At which order in the interaction does each density-matrix bound fail? CH₃SeH, (8e, 8o)

The model geometry is Cs, with these bond lengths in Å: C–Se 1.95; C–H1, C–H3 1.09; C–H2 1.09; Se–H4 1.47. Angles: H2–C–Se 106°, H1–C–Se 111°, H4–Se–C 95°. Dihedrals: H1–C–Se–H4 62°, H2–C–Se–H4 180°. H is the Coulomb Hamiltonian of 8 electrons in the 8 active orbitals of a ¹A′ CASSCF/cc-pVDZ solution, with 18 inner orbitals (13 a′, 5 a″) kept full. The orbitals listed are the canonical Hartree–Fock orbitals of this H. This finite model is defined by its integrals in double precision, and its lower bounds say nothing about the continuum.

Orbitals (Cs labels; main atomic weights):
1 (a′): σ(C–H); C 2s 39%, H1/H3 1s 30%, H2 1s 15%
2 (a′): σ(C–H2, Se–H4); C 2p 42%, H2 1s 18%, Se 4p 18%
3 (a″): σ(C–H1, C–H3); C 2p 55%, H1/H3 1s 44%
4 (a′): σ(Se–H4); Se 4p 36%, H4 1s 33%
5 (a′): σ*(Se–H4); H4 1s 49%, Se 4p 41%
6 (a′): σ*(C–H); H1/H3 1s 40%, C 2s 36%
7 (a′): σ*(C–H2); H2 1s 40%, C 2p 37%
8 (a″): σ*(C–H1, C–H3); H1/H3 1s 53%, C 2p 38%

The determinant Φ with occupations |22220000⟩ lies at −2440.0025 hartree. E is H's lowest singlet eigenvalue, in millihartree (mEh) from there, and −E will be called the correlation energy. Now let F be Φ's Fock operator and H(λ) = F + λ(H − F), with integrals again in double precision. E(λ) is its lowest singlet eigenvalue minus ⟨Φ|H(λ)|Φ⟩. How do the lower bounds on E(λ)/λ² depend on λ?

Energy bounds are rounded outwards (lower ones down, upper ones up). The gaps and percentages that follow come from the printed numbers.

⟨H⟩ is linear in the one- and two-electron density matrices (the moments), so its minimum under conditions that every state obeys is a lower bound, here certified in interval arithmetic. The minimizing moments are called the optimum. With annihilators a, occupations n = a†a and their total N, ⟨B†B⟩ ≥ 0 for any linear combination B of monomials aa (D), a†a† (Q) or a†a (G). For aaa (T1) or a†aa (T2), the three-electron terms cancel in ⟨B†B + BB†⟩ ≥ 0. The moments are spin-invariant, and obey the sum rules ⟨X(N − 8)⟩ = ⟨XS_z⟩ = 0 for X = 1 or a†a.

The orbital energies are −856, −600, −571, −514, 400, 688, 699, 711 mEh. As λ → 0, E/λ² tends to the MP2 energy. In it, moving electrons i,j → a,b gives −c(x² + y² − xy)/Δ, with the repulsion integrals x = (i,a|j,b) and y = (i,b|j,a), the rise Δ in orbital energies, and c = 1, 2 or 4 orderings of the indices. The largest terms are:
1,3 → 6,8: (1,6|3,8) = 86 and (1,8|3,6) = 43, so −4×(86² + 43² − 86×43)/2826 = −7.9
4,4 → 5,5: (4,5|4,5) = 105, so −105²/1828 = −6.0
3,3 → 8,8: (3,8|3,8) = 121, so −121²/2564 = −5.7
1,2 → 6,7: (1,6|2,7) = −68 and (1,7|2,6) = −32, so −4×(68² + 32² − 68×32)/2843 = −4.9
2,3 → 7,8: (2,7|3,8) = −58 and (2,8|3,7) = −18, so −4×(58² + 18² − 58×18)/2581 = −4.1
2,4 → 5,5: (2,5|4,5) = −59, so −2×59²/1914 = −3.6
1,1 → 6,6: (1,6|1,6) = 100, so −100²/3088 = −3.2
From unrounded integrals, all terms add up to −52.71 (uncertified).

Bounds on E/λ², from above by the numerically exact full-CI state Ψ, with each gap as a share of that correlation energy. Pauli caps each spin orbital at one electron, and – was not solved.
λ | weight of Φ | upper | D+Pauli | DQ | DG | DQG | DQG+T1 | DQG+T1+T2
1/32 | 0.99998 | −53.146 | −48900 (91911%) | −241.1 (354%) | −56.75 (6.8%) | −55.34 (4.1%) | −53.437 (0.55%) | –
1/16 | 0.99991 | −53.594 | −24671 (45933%) | −238.9 (346%) | −57.24 (6.8%) | −55.82 (4.2%) | −53.884 (0.54%) | –
1/8 | 0.9996 | −54.5184 | −12569 (22955%) | −234.9 (331%) | −58.25 (6.8%) | −56.81 (4.2%) | −54.808 (0.53%) | −54.5187 (0.00055%)
1/4 | 0.9985 | −56.4847 | −6525 (11452%) | −228.7 (305%) | −60.41 (6.9%) | −58.94 (4.3%) | −56.782 (0.53%) | −56.4861 (0.0025%)
1/2 | 0.9928 | −60.9738 | −3517 (5668%) | −228.7 (275%) | −65.38 (7.2%) | −63.85 (4.7%) | −61.332 (0.59%) | −60.9833 (0.016%)
1 | 0.958 | −73.1485 | −2063 (2720%) | −247.6 (238%) | −79.07 (8.1%) | −77.35 (5.7%) | −73.906 (1.0%) | −73.2295 (0.11%)
2 | 0.528 | −131.373 | −1615 (1129%) | −1021 (677%) | −142.50 (8.5%) | −139.83 (6.4%) | −134.88 (2.7%) | −132.644 (0.97%)
−1/2 | 0.9959 | −46.6779 | −5609 (11916%) | −295 (532%) | −49.80 (6.7%) | −48.577 (4.1%) | −47.067 (0.83%) | −46.6807 (0.0060%)
−1 | 0.987 | −42.0550 | −3553 (8348%) | −442 (951%) | −44.95 (6.9%) | −43.878 (4.3%) | −42.614 (1.3%) | −42.0679 (0.031%)
seconds at λ = 1 | – | – | 0.2 | 0.2 | 0.3 | 0.4 | 0.8 | 5.3

If a gap in E goes as λᵖ, then doubling λ multiplies the gap in E/λ² by 2ᵖ⁻².
conditions | λ | p
D+Pauli | 1/32 to 1/16 | 2 + log₂(24617.406/48846.854) = 1.0
DQ | 1/32 to 1/16 | 2 + log₂(185.306/187.954) = 2.0
DG | 1/32 to 1/16 | 2 + log₂(3.646/3.604) = 2.0
DQG | 1/32 to 1/16 | 2 + log₂(2.226/2.194) = 2.0
DQG+T1 | 1/32 to 1/16 | 2 + log₂(0.290/0.291) = 2.0
DQG+T1+T2 | 1/2 to 1 | 2 + log₂(0.0810/0.0095) = 5.1
To judge by these couplings: D+Pauli fails already at first order; DQ, DG, DQG and DQG+T1 get the second-order (MP2) term wrong; DQG+T1+T2 has an error that falls much faster than λ².

An eigenvalue is the least value of a condition's mean square over B with coefficients of norm 1. These are uncertified, like the moments below (– if above −10⁻⁵).
λ | 1/8 | 1/4 | 1/2 | 1 | 2 | −1/2 | −1
G at the DQ optimum | −0.012 | −0.047 | −0.19 | −0.67 | −3.0 | −0.22 | −1.2
T1 at the DQG optimum | −0.00003 | −0.00011 | −0.00052 | −0.0034 | −0.038 | −0.00034 | −0.0011
T2 at the DQG optimum | −0.00005 | −0.00019 | −0.0011 | −0.0060 | −0.055 | −0.00059 | −0.0017

At λ = 1/4, the DQ optimum violates G, for example on orbital 5 [σ*(Se–H4)]. For B = a†₅↑a₅↓, B†B = (1−n₅↑)n₅↓ = n₅↓ − n₅↑n₅↓ has the rounded mean 0.000 in Ψ, but −0.002 in that optimum.

At λ = 1/4, the DQG optimum violates T1, for example on orbitals 2 [σ(C–H2, Se–H4)], 4 [σ(Se–H4)] and 5 [σ*(Se–H4)]. For B = a₅↓a₄↑a₂↑ (braces are anticommutators), {B†, B} = n₂↑n₄↑n₅↓ + (1−n₂↑)(1−n₄↑)(1−n₅↓) = 1 − n₂↑ − n₄↑ − n₅↓ + n₂↑n₄↑ + n₂↑n₅↓ + n₄↑n₅↓ has the mean 0.000005 in Ψ, but −0.000015 in that optimum.

At λ = 1/4, the DQG optimum violates T2, for example on orbitals 1 [σ(C–H)], 3 [σ(C–H1, C–H3)], 6 [σ*(C–H)], 7 [σ*(C–H2)] and 8 [σ*(C–H1, C–H3)]. Take B₁ = a†₆↓a₇↑a₃↑, B₂ = a†₇↓a₈↑a₁↑ and B₃ = a†₇↓a₆↑a₃↑, with {B₁†, B₂} = 0.
rounded mean of | Ψ | DQG
{B₁†, B₁} = n₃↑(1−n₆↓)n₇↑ + (1−n₃↑)n₆↓(1−n₇↑) = n₆↓ − n₃↑n₆↓ + n₃↑n₇↑ − n₆↓n₇↑ | 0.000375 | 0.000348
{B₂†, B₂} = n₁↑(1−n₇↓)n₈↑ + (1−n₁↑)n₇↓(1−n₈↑) | 0.000354 | 0.000334
{B₃†, B₃} = n₃↑n₆↑(1−n₇↓) + (1−n₃↑)(1−n₆↑)n₇↓ | 0.000247 | 0.000180
{B₁†, B₃} = −[n₃↑ + (1−n₃↑)]a†₇↑a†₇↓a₆↓a₆↑ = −a†₇↑a†₇↓a₆↓a₆↑ | −0.000103 | −0.000110
{B₂†, B₃} = [(1−n₇↓) + n₇↓]a†₁↑a†₈↑a₆↑a₃↑ = a†₁↑a†₈↑a₆↑a₃↑ | −0.000247 | −0.000248
For B = B₁ + 2B₂ + 3B₃, the last column gives ⟨B†B + BB†⟩ = 0.000348 + 4×0.000334 + 9×0.000180 − 6×0.000110 − 12×0.000248 = −0.000332, against 0.000432 in Ψ.

At λ = 2, the DQ optimum violates G, for example on orbitals 3 [σ(C–H1, C–H3)], 5 [σ*(Se–H4)] and 8 [σ*(C–H1, C–H3)]. Take B₁ = a†₃↑a₅↓ and B₂ = a†₈↑a₅↓.
rounded mean of | Ψ | DQ
B₁†B₁ = (1−n₃↑)n₅↓ = n₅↓ − n₃↑n₅↓ | 0.026 | −0.074
B₂†B₂ = n₅↓(1−n₈↑) = n₅↓ − n₅↓n₈↑ | 0.157 | −0.214
B₁†B₂ = −n₅↓a†₈↑a₃↑ | 0.002 | 0.639
The last column's −0.214 for B₂ is already impossible, and the cross term makes it worse. For B = B₁ − B₂, ⟨B†B⟩ = −0.074 − 0.214 − 2×0.639 = −1.566, against 0.179 in Ψ.

At λ = −1, the DG optimum violates Q, for example on orbitals 2 [σ(C–H2, Se–H4)], 3 [σ(C–H1, C–H3)], 4 [σ(Se–H4)] and 8 [σ*(C–H1, C–H3)]. Take B₁ = a†₈↑a†₈↓, B₂ = a†₃↑a†₃↓ and B₃ = a†₂↑a†₄↓.
rounded mean of | Ψ | DG
B₁†B₁ = (1−n₈↑)(1−n₈↓) = 1 − n₈↑ − n₈↓ + n₈↑n₈↓ | 0.9944 | 0.9950
B₂†B₂ = (1−n₃↑)(1−n₃↓) = 1 − n₃↑ − n₃↓ + n₃↑n₃↓ | 0.0018 | 0.0018
B₃†B₃ = (1−n₂↑)(1−n₄↓) = 1 − n₂↑ − n₄↓ + n₂↑n₄↓ | 0.0009 | 0.0014
B₁†B₂ = a₈↓a₈↑a†₃↑a†₃↓ = a†₃↑a†₃↓a₈↓a₈↑ | 0.0380 | 0.0434
B₁†B₃ = a₈↓a₈↑a†₂↑a†₄↓ = a†₂↑a†₄↓a₈↓a₈↑ | 0.0035 | 0.0104
B₂†B₃ = a₃↓a₃↑a†₂↑a†₄↓ = a†₂↑a†₄↓a₃↓a₃↑ | 0.0003 | −0.0010
For B = B₁ − 14B₂ − 9B₃, the last column gives ⟨B†B⟩ = 0.9950 + 196×0.0018 + 81×0.0014 − 28×0.0434 − 18×0.0104 − 252×0.0010 = −0.1932, against 0.3687 in Ψ.

The DQ gap is 29 times the DG gap with repulsion (λ = 1), and 138 times it with attraction (λ = −1).